Ising model on the breathing pyrochlore lattice, with J₁, J₂, J₃, J₄′, J₅ and h

The infinite breathing pyrochlore lattice has sites (0,0,0), (2,2,0), (2,0,2), (0,2,2), repeated with periods (5,5,0), (5,0,5) and (0,5,5), with metric R² = x² + y² + z². Each site has a spin σ = ±1, and H = Σ J σᵢσⱼ − Σ h σᵢ, counting each pair once, with couplings labelled by symmetry class.

class | R² | example | pairs per site
1 | 8 | (0,0,0) to (2,2,0) | 3/2
2 | 18 | (−3,−3,0) to (0,0,0) | 3/2
3 | 38 | (0,0,0) to (5,−3,2) | 6
4′ | 50 | (0,0,0) to (5,5,0) | 3
5 | 58 | (7,−3,0) to (0,0,0) | 3

Bound the ground-state energy per site, E₀, for (J₁, J₂, J₃, J₄′, J₅, h) = (3, −1, 1, 1, 1, 28), (20, −7, 4, 6, 3, 1) and (4, −1, 1, 1, 1, 25).

With spatial averages M = ⟨σ⟩ and C = ⟨σᵢσⱼ⟩, the energy per site is E = (3/2)J₁C₁ + (3/2)J₂C₂ + 6J₃C₃ + 3J₄′C₄′ + 3J₅C₅ − hM. An inequality that holds in every state of a small cluster can be averaged over all the cluster's symmetry images. That makes it a linear constraint on these moments in any configuration, periodic or not. Below, a, b, c, … are the values on a cluster's sites, in order, and brackets give the classes of their pairs. Each step adds a constraint that the last optimum violates, and minimizes E again. The steps were picked from a wider search, with the final certificate known.

For (3, −1, 1, 1, 1, 28), E = −28M + (9/2)C₁ − (3/2)C₂ + 6C₃ + 3C₄′ + 3C₅. Term by term, E ≥ −46 at the moments (M, C₁, C₂, C₃, C₄′, C₅) = (1, −1, 1, −1, −1, −1).
On the pair a (0,0,0), b (5,−3,2) [in class 3], L₁ = ⟨(1−a)(1−b)⟩ = 1 − 2M + C₃ ≥ 0. It was −2 at the last optimum; now linear programming gives E ≥ −34 at (1, −1, 1, 1, −1, −1).
On (0,0,0), (2,2,0) [in class 1], L₂ = ⟨(1−a)(1−b)⟩ = 1 − 2M + C₁ ≥ 0. It was −2; now E ≥ −25 at (1, 1, 1, 1, −1, −1).
On (7,−3,0), (0,0,0) [in class 5], L₃ = ⟨(1−a)(1−b)⟩ = 1 − 2M + C₅ ≥ 0. It was −2; now E ≥ −19 at (1, 1, 1, 1, −1, 1).
On (0,0,0), (5,5,0) [in class 4′], L₄ = ⟨(1−a)(1−b)⟩ = 1 − 2M + C₄′ ≥ 0. It was −2; now E ≥ −18 at (0, −1, 1, −1, −1, −1).
On the equilateral triangle a (−5,2,−3), b (0,0,0), c (−3,5,2) [all pairs in class 3], ⟨(a+b+c)²⟩ = 3 + 6C₃ ≥ 1, as the sum is odd, so L₅ = 1 + 3C₃ ≥ 0. It was −2; now E ≥ −49/3 at (1/3, −1/3, 1, −1/3, −1/3, −1/3).
On the regular tetrahedron a (0,0,0), b (2,2,0), c (2,0,2), d (0,2,2) [all pairs in class 1], ⟨(a+b+c+d−1)²⟩ = 5 − 8M + 12C₁ ≥ 1, so L₆ = 1 − 2M + 3C₁ ≥ 0. It was −2/3; now E ≥ −31/2 at (1/2, 0, 1, 0, 0, 0).
On a (−3,0,−3), b (−5,2,−3), c (0,0,0), d (2,2,0), e (−3,7,0), f (−3,5,2) [ab, cd, ef in class 1; ac in 2; ad, bc, be, bf, cf, df in 3; af, de in a further class 4, with R² = 50; ae, bd, ce in 5], ⟨(b+2c+d+e+f−a−2)²⟩ = 13 − 20M + 4C₁ − 4C₂ + 12C₃ + 4C₅ ≥ 1, so L₇ = 3 − 5M + C₁ − C₂ + 3C₃ + C₅ ≥ 0. It was −1/2; now E ≥ −15 at (3/5, 1/5, 1, 1/5, 1/5, 1/5).
On a (5,0,−5), b (0,−3,−3), c (5,−5,0), d (7,−3,0), e (0,0,0), f (2,2,0), g (2,0,2) [cd, ef, eg, fg in 1; be in 2; ab, ad, af, bc, bf, bg, cg, dg in 3; ac, ae, ce, df in 4; ag, bd, cf, de in 5], ⟨(a+2b+c+d−e+f+g−3)²⟩ = 19 − 36M − 4C₂ + 24C₃ + 6C₅ ≥ 1, so L₈ = 9 − 18M − 2C₂ + 12C₃ + 3C₅ ≥ 0. It was −4/5; now E ≥ −44/3 at (2/3, 1/3, 1, 1/3, 1/3, 1/3).
The certificate is E + 44/3 = L₁ + (9/2)L₂ + (7/4)L₃ + 3L₄ + (5/12)L₈ + (2/3)(1 − C₂), in which no term is negative. From above, a search of periodic cells suggests σ = −1 only at (0,−3,−3), (−3,0,−3), (−3,−3,0), (0,0,0), with periods (10,5,−5), (10,−5,5), (5,10,5) (24-site cell). Per cell 12 of 36, 0 of 36, 48 of 144, 24 of 72 and 24 of 72 pairs are antiparallel, which matches the optimum, so E₀ = −44/3.
Relative to the ordering energy (a uniformly random configuration’s energy minus this one’s), 44/3, the gap went 214%, 132%, 70%, 30%, 23%, 11%, 5.7%, 2.3%, 0, and dropping one constraint reopens it to 2.3% (L₁), 9.1% (L₂), 20% (L₃), 30% (L₄) or 2.3% (L₈). For general couplings the multipliers are h − 3J₁ − 6J₃ − 6J₄′ − 6J₅ on L₁, 3J₁/2 on L₂, (6J₅ + h − 3J₁ − 12J₃ − 6J₄′)/4 on L₃, 3J₄′ on L₄, (3J₁ + 12J₃ + 6J₄′ + 6J₅ − h)/12 on L₈ and (h − 3J₁ − 9J₂ − 12J₃ − 6J₄′ − 6J₅)/6 on (1 − C₂). Varying h alone, the proof holds for 27 ≤ h ≤ 33. Above 33 the structure is beaten by σ = +1 everywhere, with moments (1, 1, 1, 1, 1, 1).

For (20, −7, 4, 6, 3, 1), E = −M + 30C₁ − (21/2)C₂ + 24C₃ + 18C₄′ + 9C₅. With L₁ to L₈, E ≥ −149/2 at (−1, −1, 1, −1/3, −1, −1).
On (0,0,0), (5,5,0), (2,0,2) [ac in 1; bc in 3; ab in 4′], (a+b+c)² ≥ 1 gives L₉ = 1 + C₁ + C₃ + C₄′ ≥ 0. It was −4/3; now E ≥ −101/2 at (−1, −1, 1, −1/3, 1/3, −1).
On (0,0,0), (2,2,0), (2,0,2) [all pairs in class 1], (a+b+c)² ≥ 1 gives L₁₀ = 1 + 3C₁ ≥ 0. It was −2; now E ≥ −1303/30 at (−1/15, −1/3, 1, −1/3, −1/3, −1).
On (7,0,−3), (0,0,0), (5,5,0) [ac in 3; bc in 4′; ab in 5], (a+b+c)² ≥ 1 gives L₁₁ = 1 + C₃ + C₄′ + C₅ ≥ 0. It was −2/3; now E ≥ −75/2 at (0, −1/3, 1, −1/3, −1/3, −1/3).
On a (0,−3,−3), b (5,−5,0), c (7,−3,0), d (0,0,0), e (2,2,0), f (5,0,5), add these lines, whose means follow the arrows:
  bc + de → 2C₁
  −2ad → −2C₂
  2ab + cf + ef → 4C₃
  bf + df → 2C₄′
  be + cd → 2C₅
  ce − bd → 0, in class 4
Over 2⁶ states the least sum is −4, so L₁₂ = 2 + C₁ − C₂ + 2C₃ + C₄′ + C₅ ≥ 0. It was −2/3; now E ≥ −67/2 at (0, −1/3, 1, 1/3, −1, −1/3).
On (5,2,−3), (0,0,0), (5,5,0) [ac in 2; ab in 3; bc in 4′], (b+c−a)² ≥ 1 gives L₁₃ = 1 − C₂ − C₃ + C₄′ ≥ 0. It was −4/3; now E ≥ −63/2 at (0, −1/3, 1, −1/3, −1/3, 1/3).
The certificate is E + 63/2 = (1/2)L₆ + (15/2)L₉ + 4L₁₀ + 9L₁₂ + (3/2)L₁₃. Take σ = −1 only where 2x + z ≡ 0, 2, 5, 11, 14, 16, 17, 19 mod 20 (16-site cell). Per cell 16 of 24, 0 of 24, 64 of 96, 32 of 48 and 16 of 48 pairs are antiparallel, which matches the optimum, so E₀ = −63/2.
Relative to the ordering energy, 63/2, the gap went 137%, 60%, 38%, 19%, 6.3%, 0, and dropping one constraint reopens it to 0.82% (L₆), 16% (L₉), 25% (L₁₀), 19% (L₁₂) or 6.3% (L₁₃). The simpler choice of σ = −1 only where y ≡ 0, 7 mod 10 (8-site cell) has moments (0, −1/3, 1, −1/3, −1/3, 1), so the certificate's nonzero term is L₁₂ = 2/3, and it lies 9·(2/3) = 6 above the lower bound.

For (4, −1, 1, 1, 1, 25), E = −25M + 6C₁ − (3/2)C₂ + 6C₃ + 3C₄′ + 3C₅. With L₁ to L₁₃, E ≥ −181/14 at (1/2, 0, 6/7, 1/7, 0, 0).
On a (5,0,−5), b (2,−5,−3), c (0,−3,−3), d (7,0,−3), e (7,−3,0), f (0,0,0), g (2,2,0), k (5,−3,2), add:
  −6(c + d + e + f) − 12(a + b + g + k) → −72M
  4(ad + bc + ek + fg) → 16C₁
  −4(cf + de) → −8C₂
  4(ab + ac + ag + be + bk + dg + fk + gk) → 32C₃
  4(ak + bg) + cd + ce + df + ef → 12C₅
Over 2⁸ states the least sum is −36, so L₁₄ = 9 − 18M + 4C₁ − 2C₂ + 8C₃ + 3C₅ ≥ 0. It was −4/7; now E ≥ −25/2 at (1/2, 0, 4/5, 1/5, 0, 0).
The certificate is E + 25/2 = (3/2)L₂ + (3/4)L₃ + 3L₄ + (1/2)L₆ + (3/4)L₁₄. Take σ = −1 only at (0,−3,−3), (−3,0,−3), (−3,−3,0), (0,0,0), (−8,0,2), (−3,5,2), with periods (10,5,−5), (10,−5,5), (5,10,5) (24-site cell). Per cell 18 of 36, 6 of 36, 60 of 144, 36 of 72 and 36 of 72 pairs are antiparallel, and the moments are (1/2, 0, 2/3, 1/6, 0, 0), so E₀ = −25/2.
Relative to the ordering energy, 25/2, the gap went 3.4%, 0, and dropping one constraint reopens it to 4.8% (L₂), 6.0% (L₃), 24% (L₄), 2.7% (L₆) or 3.4% (L₁₄). The simpler choice of σ = −1 only where 2x + z ≡ 0, 11, 14, 17 mod 20 (16-site cell) has moments (1/2, 0, 1, 0, 0, 2/3), so the certificate's nonzero term is L₃ = 2/3, and it lies (3/4)·(2/3) = 1/2 above the lower bound.

The searches whose results were kept took 2 s.